Bounding an observable with 2-RDM conditions: two As–H σ bonds and one lone pair of arsine with its As–H4 bond stretched to 2.00 Å

Arsine (AsH₃, SMILES [AsH3]), with its As–H4 bond stretched from 1.50 to 2.00 Å. Bond lengths in Å: As–H3 1.50. We keep 6 electrons in 5 localized RHF/def2-SVP orbitals, and freeze the other 30. Filled in the mean field: 1 = σ(As–H3), 2 = sp(As), 3 = σ(As–H4). Empty: 4 = σ*(As–H4), 5 = σ*(As–H3).

H = Σ h_pq E_pq + ½ Σ (pq|rs)(E_pq E_rs − δ_qr E_ps), where E_pq = a_p†a_q + b_p†b_q, and a and b annihilate up and down electrons. Our bounds are for this finite model, defined by these rounded integrals, with h_pq = h_qp, (pq|rs) = (qp|rs) = (rs|pq) and all others zero. Repulsion integrals under 8 were replaced by their mean field. All energies are in millihartree.
h11 = −2309, h22 = −2181, h33 = −1985, h44 = −1724, h55 = −1682, h12 = −155, h13 = −63, h14 = −36, h15 = −76, h23 = −109, h24 = −87, h25 = −97, h34 = −152, h35 = −46, h45 = −13
(11|11) = 578, (11|22) = 309, (11|33) = 272, (11|44) = 287, (11|55) = 489, (22|22) = 489, (22|33) = 282, (22|44) = 319, (22|55) = 336, (33|33) = 465, (33|44) = 423, (33|55) = 272, (44|44) = 422, (44|55) = 287, (55|55) = 464
(12|12) = 16, (13|13) = 9, (14|14) = 12, (15|15) = 120, (23|23) = 20, (24|24) = 41, (25|25) = 41, (34|34) = 127, (35|35) = 10, (45|45) = 13
(11|12) = 27, (11|15) = −84, (11|25) = 59, (11|34) = 55, (11|35) = 18, (11|45) = 11, (22|12) = 8, (22|15) = 61, (22|25) = −10, (22|34) = 76, (22|45) = −11, (33|13) = 14, (33|14) = 18, (33|15) = 30, (33|23) = 27, (33|24) = 43, (33|34) = −74, (33|35) = 9, (33|45) = 15, (44|12) = 9, (44|14) = 11, (44|15) = 36, (44|23) = 15, (44|24) = 26, (44|34) = −58, (44|45) = 8, (55|12) = 13, (55|15) = −71, (55|25) = 35, (55|34) = 55, (55|35) = 12
(12|15) = 12, (12|25) = 22, (13|14) = 9, (13|45) = 8, (14|24) = 9, (14|35) = 8, (14|45) = 11, (15|25) = −12, (15|34) = 15, (23|24) = 27, (24|25) = −9, (24|34) = −8, (24|45) = 8, (35|45) = 10

We want two-sided bounds on A = d4, the probability that σ*(As–H4) is doubly occupied, in the lowest singlet. Which conditions matter for it? The variational 2-RDM (two-electron reduced density matrix) lower bound, or bootstrap, is a semidefinite program. Its unknowns are the one- and two-body moments (expectation values), and it minimizes ⟨H⟩ under conditions that the true state meets. The moments that it finds, the minimizer, need not be those of any state. They can be taken real, and averaged over spin rotations. We start with the sum rules ⟨N⟩ = 6, ⟨E_pq N⟩ = 6⟨E_pq⟩ and ⟨S²⟩ = 0, and with ⟨O†O⟩ ≥ 0 for every O that removes two electrons (the P condition), adds two (Q) or moves one (G). To bound A, we minimize ⟨A⟩ or ⟨−A⟩ instead, with the ceiling ⟨H⟩ ≤ −8098.60, which is just above the energy of the trial state. At each step we try further conditions, going on to larger ones, up to a limit, if none gains much. We shortlist them by their results, and from that list keep the cheapest that narrows the range at least half as much as the best. Tables also give the gain in the energy bound.

For orbital 1, say, α1 = a1†a1, β1 = b1†b1, α1′ = 1 − α1, n1 = E11, m1 = 2 − n1, S1 is its spin, and z1 and d1 project on zero and double occupation. A configuration lists the number of electrons in each orbital. We compare with a trial state, here the lowest singlet eigenvector, at −8098.610. Its main configurations, with their weights rounded down, are 22200 94.4%, 22020 3.7%, 02202 1.0%, 21120 0.22%, 20220 0.11%, 11202 0.10%. Numbers are computed in floating point unless they are called proved. Proved bounds are rounded outwards. Unproved energies and gains can be off by 1 in their last digit, as we round them so that they add up. Working uses the printed numbers, an expectation value given without working uses the unrounded moments, and a 0 may be a small number rounded.

The trial state has ⟨A⟩ = 0.0419. Adding λA to H, made Hermitian, would change its energy by λ⟨A⟩ − ½χλ² to second order, with χ = 0.126 per hartree. So actual states with a small extra energy g can shift ⟨A⟩ by about √(2χg). P, Q and G bound the energy by −8100.108, which is g = 1.508 below the ceiling, and that suggests a range of ±0.0195. Diagonalizing H + λA for all λ shows that actual singlet states within that g shift it by −0.0173 and +0.0217 at most.

Step 1. The range is 0.0254 to 0.0645, a width of 0.0391. We always look at the end that is further from the trial state's value. Here that is the upper end, the minimizer of ⟨−A⟩. We show a few of the moments, rounded, in units of 10⁻⁴. We mostly pick ones that differ a lot from the trial state's, or that A or a test below depends on.
moment | meaning | trial state | minimizer
d4 | σ*(As–H4) doubly occupied | 419 | 645
d5 | σ*(As–H3) doubly occupied | 126 | 137
m3 | holes in σ(As–H4) | 797 | 1213
n4 | electrons in σ*(As–H4) | 853 | 1313
E32 | an electron from sp(As) to σ(As–H4) | 153 | 249
E43² | a pair from σ(As–H4) to σ*(As–H4) | −3814 | −4633
E31E54 | electrons from σ(As–H3) to σ(As–H4) and from σ*(As–H4) to σ*(As–H3) | −177 | −382
Against the trial state, the minimizer changes the terms of H that move no electrons by +16.26. Among the others, it saves most on moving a pair from σ(As–H4) to σ*(As–H4) (−10.40).
With K = n4 + n5 electrons excited, ⟨K(K − 1)⟩/⟨K⟩ would be 1 for double excitations alone. It is 1.04 in the trial state and 1.19 in the minimizer, whose excitations come in larger bunches.

To find the numbered tests, we scan thousands of simple inequalities at the minimizer, and pick a few that it breaks, favouring short ones with a large estimated gain.

Erdahl's T2 condition is ⟨O†O + OO†⟩ ≥ 0 for any sum O of products of a creator followed by two annihilators. The three-body terms cancel.
(1) This tests the amplitude for moving two electrons from σ(As–H3) and σ*(As–H4) to σ(As–H4) and σ*(As–H3) with the T2 operators u = b5†b4a5, v = a1†a3a5 and w = b1†b3a5, writing (u,v) for ⟨u†v + vu†⟩.
(u,u) = ⟨β4α5β5′ + β4′α5′β5⟩ = ⟨½ n5 − d5 − ⅔ S4·S5⟩ = ½(283) − 137 − ⅔(−6) = 8.5
(v,v) = ⟨α1′α3α5 + α1α3′α5′⟩ = ⟨½ m3 − ¼ m1m3 + ¼ m1n5 − ¼ m3n5 − ⅓ S1·S3 − ⅓ S1·S5 + ⅓ S3·S5⟩ = ½(1213) − ¼(110) + ¼(497) − ¼(123) − ⅓(−13) − ⅓(0) + ⅓(1) ≈ 677
(w,w) = ⟨β1′β3α5 + β1β3′α5′⟩ = ⟨½ m3 − ¼ m1m3 + ¼ m1n5 − ¼ m3n5 − ⅓ S1·S3 + ⅓ S1·S5 − ⅓ S3·S5⟩ = ½(1213) − ¼(110) + ¼(497) − ¼(123) − ⅓(−13) + ⅓(0) − ⅓(1) = 676.5
(u,v) = ⟨a3†b5†b4a1⟩ = ⟨⅓ E31E54 + ⅙ E51E34⟩ = ⅓(−382) + ⅙(193) ≈ −95
(u,w) = ⟨b3†b5†b4b1⟩ = ⟨⅙ E31E54 − ⅙ E51E34⟩ = ⅙(−382) − ⅙(193) ≈ −96
(v,w) = ⟨a1†b3†b1a3⟩ = ⟨−⅔ S1·S3⟩ = −⅔(−13) ≈ 8.7
For O = 8u + v + w, (O,O) = 64(8.5) + 677 + 676.5 + 16(−95) + 16(−96) + 2(8.7) ≈ −1141, which is impossible. The trial state gives 349.

T1 is like T2, but for products of three annihilators. Braces limit O to some orbitals. Three sets in braces give the orbitals for each of O's three factors. Doublet or quartet limits O to that spin. The Brillouin conditions are ⟨[H, E_pq]⟩ = 0, which holds in any eigenstate.
A condition's cost is its number of Lagrange multipliers: one for an equation or inequality, and r(r + 1)/2 for each spin block with r rows, which makes 1000 for P, Q and G.
To search for good orbitals for a type of condition, we estimate the gains of many choices for the end that we look at, solve with up to three of the most promising, and list the best for that end. Other candidates may just take the orbitals of a numbered test. In all we solve with 9 conditions, and list 5.
condition | cost | energy gain | least ⟨A⟩ | greatest ⟨A⟩ | width
(1) alone | 1 | 0.207 | 0.0263 | 0.0628 | 0.0365
(1) with any coefficients | 6 | 0.214 | 0.0265 | 0.0628 | 0.0363
Brillouin conditions | 10 | 0.000 | 0.0254 | 0.0645 | 0.0391
quartet T2 on {5}†{1,4,5}{3,4,5} | 21 | 0.190 | 0.0263 | 0.0629 | 0.0366
T1 on {1,2,5} | 37 | 0.290 | 0.0267 | 0.0620 | 0.0353
The Brillouin conditions close 0% of the energy gap, and 0% of the range. We keep (1) alone.

Step 2. We look at the upper end, the minimizer of ⟨−A⟩.
moment | meaning | trial state | minimizer
d4 | σ*(As–H4) doubly occupied | 419 | 628
n4 | electrons in σ*(As–H4) | 853 | 1281
m1m3 | holes in σ(As–H3) times holes in σ(As–H4) | 30 | 93
m1n5 | holes in σ(As–H3) times electrons in σ*(As–H3) | 453 | 479
E43² | a pair from σ(As–H4) to σ*(As–H4) | −3814 | −4586

(2) This tests the amplitude for moving two electrons from σ(As–H3) and σ*(As–H4) to σ(As–H4) and σ*(As–H3) with the T2 operators u = E31a5, v = E45a5 and w = n4a5.
(u,u) = ⟨m1 − ½ m1m3 − ½ m1n5 + ½ m3n5 − 2 S1·S3⟩ = 248 − ½(93) − ½(479) + ½(110) − 2(−12) = 41
(v,v) = ⟨½ n4 + d5 − ½ n4n5⟩ = ½(1281) + 132 − ½(160) = 692.5
(w,w) = ⟨n4 + 2 d4⟩ = 1281 + 2(628) = 2537
(u,v) = ⟨½ E31E54⟩ = ½(−316) = −158
(u,w) = ⟨E31n4⟩ = 181
(v,w) = ⟨½ E54n5 + ½ n4E54⟩ = ½(−15) + ½(−54) = −34.5
For O = 14u + 3v − w, (O,O) = 196(41) + 9(692.5) + 2537 + 84(−158) − 28(181) − 6(−34.5) = −1327.5, which is impossible. The trial state gives 1622.

(3) This tests the amplitude for moving a pair from σ(As–H3) to sp(As) with the T1 operators u = a1b1a5, v = a1a5b5 and w = a2b2a5.
(u,u) = ⟨α1β1α5 + α1′β1′α5′⟩ = ⟨½ n5 + z1 − ½ m1n5⟩ = ½(283) + 110 − ½(479) = 12
(v,v) = ⟨α1α5β5 + α1′α5′β5′⟩ = ⟨½ m1 + d5 − ½ m1n5⟩ = ½(248) + 132 − ½(479) = 16.5
(w,w) = ⟨α2β2α5 + α2′β2′α5′⟩ = ⟨½ n5 + z2 − ½ m2n5⟩ = ½(283) + 37 − ½(118) = 119.5
(u,v) = ⟨b5†b1α1′ − b5†b1α5⟩ = ⟨−½ E51n5 + ½ E51m1⟩ = −½(7) + ½(−3) = −5
(u,w) = ⟨a2†b2†b1a1⟩ = ⟨½ E21²⟩ = ½(91) = 45.5
(v,w) = ⟨−a1†b5†b2a2⟩ = ⟨−½ E12E52⟩ = −½(3) = −1.5
For O = 3u + v − w, (O,O) = 9(12) + 16.5 + 119.5 + 6(−5) − 6(45.5) − 2(−1.5) = −56, which is impossible. The trial state gives 31.

We can ask that a few orbitals have a positive reduced density matrix, with only the electron numbers and spins that the other orbitals can complete. Its higher moments are new unknowns, shared with any other condition on those orbitals.
We solve with 21 conditions, and list 10. From a long list like this one we also drop some at random, but never the best of all for that end.
condition | cost | energy gain | least ⟨A⟩ | greatest ⟨A⟩ | width
(2) alone | 1 | 0.023 | 0.0264 | 0.0626 | 0.0362
Brillouin conditions | 10 | 0.010 | 0.0264 | 0.0627 | 0.0363
T1 on {5}{1,2}{1,2,5} | 22 | 0.088 | 0.0267 | 0.0619 | 0.0352
T2 on {3,4}†{5}{1,4,5} | 65 | 0.042 | 0.0267 | 0.0625 | 0.0358
density matrix of {1,2,5} | 91 | 0.268 | 0.0279 | 0.0603 | 0.0324
T1 on {1,3}{4,5}{1,3,4,5} | 146 | 0.025 | 0.0266 | 0.0626 | 0.0360
quartet T2 on {3,4,5}†{1,4,5}{3,4,5} | 171 | 0.292 | 0.0281 | 0.0601 | 0.0320
T1 on {1,2,3,5} | 220 | 0.376 | 0.0285 | 0.0593 | 0.0308
density matrices of {1,2,3}, {1,2,5} and {2,3,4} | 273 | 0.401 | 0.0289 | 0.0593 | 0.0304
T2 on {1,3,4,5}†{5}{1,3,4} | 378 | 0.225 | 0.0276 | 0.0605 | 0.0329
We keep the density matrix of {1,2,5}.

Step 3. We look at the upper end, the minimizer of ⟨−A⟩.
moment | meaning | trial state | minimizer
d4 | σ*(As–H4) doubly occupied | 419 | 603
d5 | σ*(As–H3) doubly occupied | 126 | 132
m3 | holes in σ(As–H4) | 797 | 1143
n4 | electrons in σ*(As–H4) | 853 | 1228
E43² | a pair from σ(As–H4) to σ*(As–H4) | −3814 | −4510

(4) This tests the amplitude for moving an electron from sp(As) to σ*(As–H3) with the T2 operators u = b5†a4a5, v = b4†a2a5 and w = b5†a2a4.
(u,u) = ⟨α4α5β5′ + α4′α5′β5⟩ = ⟨½ n5 − d5 + ⅔ S4·S5⟩ = 1
(v,v) = ⟨α2β4′α5 + α2′β4α5′⟩ = ⟨½ n5 + ¼ m2n4 − ¼ m2n5 − ¼ n4n5 + ⅓ S2·S4 + ⅓ S2·S5 + ⅓ S4·S5⟩ = 122
(w,w) = ⟨α2α4β5′ + α2′α4′β5⟩ = ⟨½ n4 − ¼ m2n4 + ¼ m2n5 − ¼ n4n5 + ⅓ S2·S4 + ⅓ S2·S5 + ⅓ S4·S5⟩ = 556
(u,v) = ⟨−a4†b4†b5a2⟩ = ⟨−½ E42E45⟩ = 11
(u,w) = ⟨−a5†a2α4 + a5†a2β5⟩ = ⟨½ E52n5 − ⅙ E52n4 + ⅙ E42E54⟩ = −39
(v,w) = ⟨−a5†b5†b4a4⟩ = ⟨−½ E54²⟩ = −60
For O = 17u − v + w, (O,O) = 289(1) + 122 + 556 − 34(11) + 34(−39) − 2(−60) = −613, which is impossible. The trial state gives 358.

T2′ extends T2 by letting each of its two squares add its own single annihilators, on any of the same orbitals, to O.
We solve with 19 conditions, and list 9.
condition | cost | energy gain | least ⟨A⟩ | greatest ⟨A⟩ | width
Brillouin conditions | 10 | 0.025 | 0.0281 | 0.0602 | 0.0321
T1 on {2,3,4} | 37 | 0.025 | 0.0281 | 0.0602 | 0.0321
quartet T2 on {2,4,5} | 45 | 0.023 | 0.0280 | 0.0601 | 0.0321
(4) for every choice of orbitals | 60 | 0.011 | 0.0279 | 0.0602 | 0.0323
T1 on {5}{1,3}{1,3,4,5} | 61 | 0.009 | 0.0279 | 0.0602 | 0.0323
T2′ on {1,2} | 81 | 0.000 | 0.0279 | 0.0603 | 0.0324
T1 on {1,2,3,4} | 220 | 0.203 | 0.0294 | 0.0587 | 0.0293
quartet T2 on {1,2,3,4,5}†{1,4,5}{3,4,5} | 465 | 0.541 | 0.0317 | 0.0540 | 0.0223
T2′ on {3,4,5} | 606 | 0.025 | 0.0280 | 0.0600 | 0.0320
We keep quartet T2 on {1,2,3,4,5}†{1,4,5}{3,4,5}.

Step 4. We look at the upper end, the minimizer of ⟨−A⟩.
moment | meaning | trial state | minimizer
d4 | σ*(As–H4) doubly occupied | 419 | 540
m3 | holes in σ(As–H4) | 797 | 1027
n4 | electrons in σ*(As–H4) | 853 | 1101
E32 | an electron from sp(As) to σ(As–H4) | 153 | 205
E43² | a pair from σ(As–H4) to σ*(As–H4) | −3814 | −4290

We solve with 16 conditions, and list 8.
condition | cost | energy gain | least ⟨A⟩ | greatest ⟨A⟩ | width
Brillouin conditions | 10 | 0.003 | 0.0317 | 0.0539 | 0.0222
quartet T1 | 55 | 0.000 | 0.0317 | 0.0540 | 0.0223
density matrix of {1,2,3} | 91 | 0.043 | 0.0322 | 0.0535 | 0.0213
T2 on {1,2}†{2,4}{1,3,4} | 308 | 0.010 | 0.0318 | 0.0538 | 0.0220
T2′ on {2,3,4} | 606 | 0.005 | 0.0318 | 0.0539 | 0.0221
T2 on {1,2,3,4,5}†{3}{1,2,3,4} | 750 | 0.033 | 0.0320 | 0.0535 | 0.0215
all of T1 | 875 | 0.260 | 0.0349 | 0.0503 | 0.0154
T2′ on {1,2,3,4}†{3,4}{2,3,4} | 898 | 0.038 | 0.0321 | 0.0535 | 0.0214
We keep all of T1.

For comparison, we add whole conditions to P, Q and G in place of ours.
condition | cost | energy gap | width | width with the Brillouin conditions too
all of T1 | 875 | 0.326 | 0.0185 | 0.0185
all of T2′ | 10455 | 0.003 | 0.0035 | 0.0035

For the conditions that we kept, the Lagrange multipliers write A and −A as constants plus terms with nonnegative expectation values (sum-of-squares certificates, too long to print). Rounding them and the trial state, checking in exact arithmetic and rounding the result outwards proves 0.0349 ≤ ⟨A⟩ ≤ 0.0503.